Order of two Bloch levels at k = (1/2, 0, 1/2) in a body-centred orthorhombic lattice with space group Imma

A particle in the infinite continuum has H = −∇² + V, with

V = −0.2 C₁ − 0.2 C₂
C₁ = cos x cos z
C₂ = sin y sin z

The coordinates are the phases bᵢ·r of the conventional cell's reciprocal basis, so ∇² = ∂x² + 1.5∂y² + 0.5∂z², with energies in units of ħ²b₁²/2m. Reciprocal vectors G = (h, j, l) have integer entries with h + j + l even, and |G|² = h² + 1.5j² + 0.5l².

At Bloch vector k = (1/2, 0, 1/2), sector A is even under (x, y, z) → (−x, y + π, −z) and (x, −y + π, z). Sector B is even under (x, −y + π, z), and odd under (−x, −y, −z). Bound their lowest levels, E_A and E_B, and Δ = E_B − E_A.

Bounds are rounded outwards (lower ones down, upper ones up). Percentages, and bounds on Δ for this V, come from the printed numbers.

Term by term V ≥ −(0.2×1 + 0.2×1) = −0.4, and subdividing the cell proves V ≥ v = −0.283.

Sector A has symmetrized waves of kinetic energy 0.375, 1.375, 1.875, …, of which ten are needed.

function | kinetic energy t | mean square
f₁ = cos(x/2 + z/2) | 0.375 | 1/2
f₂ = cos(x/2 − 3z/2) | 1.375 | 1/2
f₃ = sin(x/2 − z/2) sin y | 1.875 | 1/4
f₄ = cos(3x/2 − z/2) | 2.375 | 1/2
f₅ = sin(x/2 + 3z/2) sin y | 2.875 | 1/4
f₆ = cos(3x/2 + 3z/2) | 3.375 | 1/2
f₇ = sin(3x/2 + z/2) sin y | 3.875 | 1/4
f₈ = sin(3x/2 − 3z/2) sin y | 4.875 | 1/4
f₉ = cos(x/2 + z/2) cos 2y | 6.375 | 1/4
f₁₀ = cos(x/2 − 3z/2) cos 2y | 7.375 | 1/4

C₁f₁ = (1/4) f₁ + (1/4) f₂ + (1/4) f₄ + (1/4) f₆
C₂f₁ = −(1/2) f₃ + (1/2) f₅
Vf₁ = −0.05 f₁ − 0.05 f₂ + 0.1 f₃ − 0.05 f₄ − 0.1 f₅ − 0.05 f₆
C₁f₃ = −(1/4) f₃ − (1/4) f₅ + (1/4) f₇ + (1/4) f₈
C₂f₃ = −(1/4) f₁ + (1/4) f₂ + (1/4) f₉ − (1/4) f₁₀
Vf₃ = 0.05 f₁ − 0.05 f₂ + 0.05 f₃ + 0.05 f₅ − 0.05 f₇ − 0.05 f₈ − 0.05 f₉ + 0.05 f₁₀

So f₁ has energy θ = 0.375 − 0.05 = 0.325, and squared couplings (after normalization) w₂ = 0.05² = 0.0025, w₃ = 0.1²/2 = 0.005, w₄ = 0.05² = 0.0025, w₅ = 0.1²/2 = 0.005 and w₆ = 0.05² = 0.0025. Orthogonal to f₁ and f₃, H ≥ t + v ≥ 1.375 − 0.283 = 1.092. So E = 0.3144 is a lower bound if the Schur complement of H − E on f₁ and f₃ is nonnegative. Each other function lowers that by at most the product of its couplings over t + v − E, which leaves 1/2 × [[a, b], [b, c]], with
a = 0.0106 − 0.0025/0.7776 − 0.0025/1.7776 − 0.005/2.2776 − 0.0025/2.7776 ≥ 0.00288
c = 0.8053 − 0.0025/0.7776 − 0.00125/2.2776 − 0.00125/3.2776 − 0.00125/4.2776 − 0.00125/5.7776 − 0.00125/6.7776 ≥ 0.80046
|b| = |0.05 − 0.0025/0.7776 + 0.0025/2.2776| ≤ 0.04789
As a > 0 and ac ≥ b², E_A ≥ 0.3144. From above, f₁ + u f₃ has energy (0.325 + 0.1 u + 0.9625 u²)/(1 + 0.5 u²), and u = −0.062 gives E_A ≤ 0.3219.

Sector B starts at t = 0.375, 1.375, 1.875, …, of which ten are needed.

function | t | mean square
g₁ = sin(x/2 + z/2) | 0.375 | 1/2
g₂ = sin(x/2 − 3z/2) | 1.375 | 1/2
g₃ = cos(x/2 − z/2) sin y | 1.875 | 1/4
g₄ = sin(3x/2 − z/2) | 2.375 | 1/2
g₅ = cos(x/2 + 3z/2) sin y | 2.875 | 1/4
g₆ = sin(3x/2 + 3z/2) | 3.375 | 1/2
g₇ = cos(3x/2 + z/2) sin y | 3.875 | 1/4
g₈ = cos(3x/2 − 3z/2) sin y | 4.875 | 1/4
g₉ = sin(x/2 + z/2) cos 2y | 6.375 | 1/4
g₁₀ = sin(x/2 − 3z/2) cos 2y | 7.375 | 1/4

C₁g₁ = −(1/4) g₁ − (1/4) g₂ + (1/4) g₄ + (1/4) g₆
C₂g₁ = (1/2) g₃ − (1/2) g₅
Vg₁ = 0.05 g₁ + 0.05 g₂ − 0.1 g₃ − 0.05 g₄ + 0.1 g₅ − 0.05 g₆
C₁g₃ = (1/4) g₃ + (1/4) g₅ + (1/4) g₇ + (1/4) g₈
C₂g₃ = (1/4) g₁ − (1/4) g₂ − (1/4) g₉ + (1/4) g₁₀
Vg₃ = −0.05 g₁ + 0.05 g₂ − 0.05 g₃ − 0.05 g₅ − 0.05 g₇ − 0.05 g₈ + 0.05 g₉ − 0.05 g₁₀

Here θ = 0.375 + 0.05 = 0.425, and w₂ = 0.05² = 0.0025, w₃ = 0.1²/2 = 0.005, w₄ = 0.05² = 0.0025, w₅ = 0.1²/2 = 0.005 and w₆ = 0.05² = 0.0025. Keeping g₁ and g₃, with E = 0.4126 below 1.375 − 0.283:
a = 0.0124 − 0.0025/0.6794 − 0.0025/1.6794 − 0.005/2.1794 − 0.0025/2.6794 ≥ 0.004
c = 0.7062 − 0.0025/0.6794 − 0.00125/2.1794 − 0.00125/3.1794 − 0.00125/4.1794 − 0.00125/5.6794 − 0.00125/6.6794 ≥ 0.70084
|b| = |−0.05 − 0.0025/0.6794 + 0.0025/2.1794| ≤ 0.05254
As a > 0 and ac ≥ b², E_B ≥ 0.4126. From above, g₁ + u g₃ has energy (0.425 − 0.1 u + 0.9125 u²)/(1 + 0.5 u²), and u = 0.071 gives E_B ≤ 0.4215.

So far 0.0907 ≤ Δ ≤ 0.1071, which already puts A lower. Now let P project on a sector's n functions of least kinetic energy, listed above or not. Ritz's upper bound ignores the rest. Schur's lower bound keeps the couplings to them, but lowers V to −0.283 among them. Aronszajn's lowers W = V + 0.283 ≥ 0 to WP(PWP)⁻¹PW, and also bounds the second level, which Temple's inequality needs.

sector | n | Ritz (upper) | Schur | Aronszajn | Temple | (upper − best lower)/splitting | time
A | 1 | 0.325 | 0.313 | 0.313 | 0.302 | 12% | 4 ms
A | 3 | 0.3198 | 0.3150 | 0.3151 | 0.3096 | 4.7% | 4 ms
A | 7 | 0.315596 | 0.315580 | 0.315581 | 0.315524 | 0.015% | 4 ms
A | 17 | 0.31558208 | 0.31558176 | 0.31558176 | 0.31557943 | 0.00032% | 5 ms
B | 1 | 0.425 | 0.412 | 0.412 | 0.399 | 13% | 4 ms
B | 3 | 0.4185 | 0.4140 | 0.4141 | 0.4084 | 4.4% | 4 ms
B | 7 | 0.414591 | 0.414571 | 0.414572 | 0.414494 | 0.019% | 4 ms
B | 17 | 0.41457336 | 0.41457305 | 0.41457305 | 0.41457059 | 0.00031% | 5 ms

Hence 0.09899097 ≤ Δ ≤ 0.09899160, and A is lower. Among all the levels at this k (uncertified), E_A is band 1 and E_B is band 2.

First-order perturbation theory gives Δ = 0.1. Second order gives 0.325 − 0.0025/1 − 0.005/1.5 − 0.0025/2 − 0.005/2.5 − 0.0025/3 ≈ 0.3150833 for A, which is provably too low, by about 0.50% of |Δ|. For B it gives 0.425 − 0.0025/1 − 0.005/1.5 − 0.0025/2 − 0.005/2.5 − 0.0025/3 ≈ 0.4150833, which is provably too high, by about 0.52% of |Δ|.

By Hellmann–Feynman, ⟨C⟩ is a level's slope in that term's amplitude. The means in the converged states are uncertified, and the last column is proved.

term | mean in f₁ | in state A | in g₁ | in state B | Δ without the term
C₁ | 1/4 | 0.29 | −1/4 | −0.20 | [−0.000001, 0.000001]
C₂ | 0 | 0.05 | 0 | 0.06 | [0.0999, 0.1000]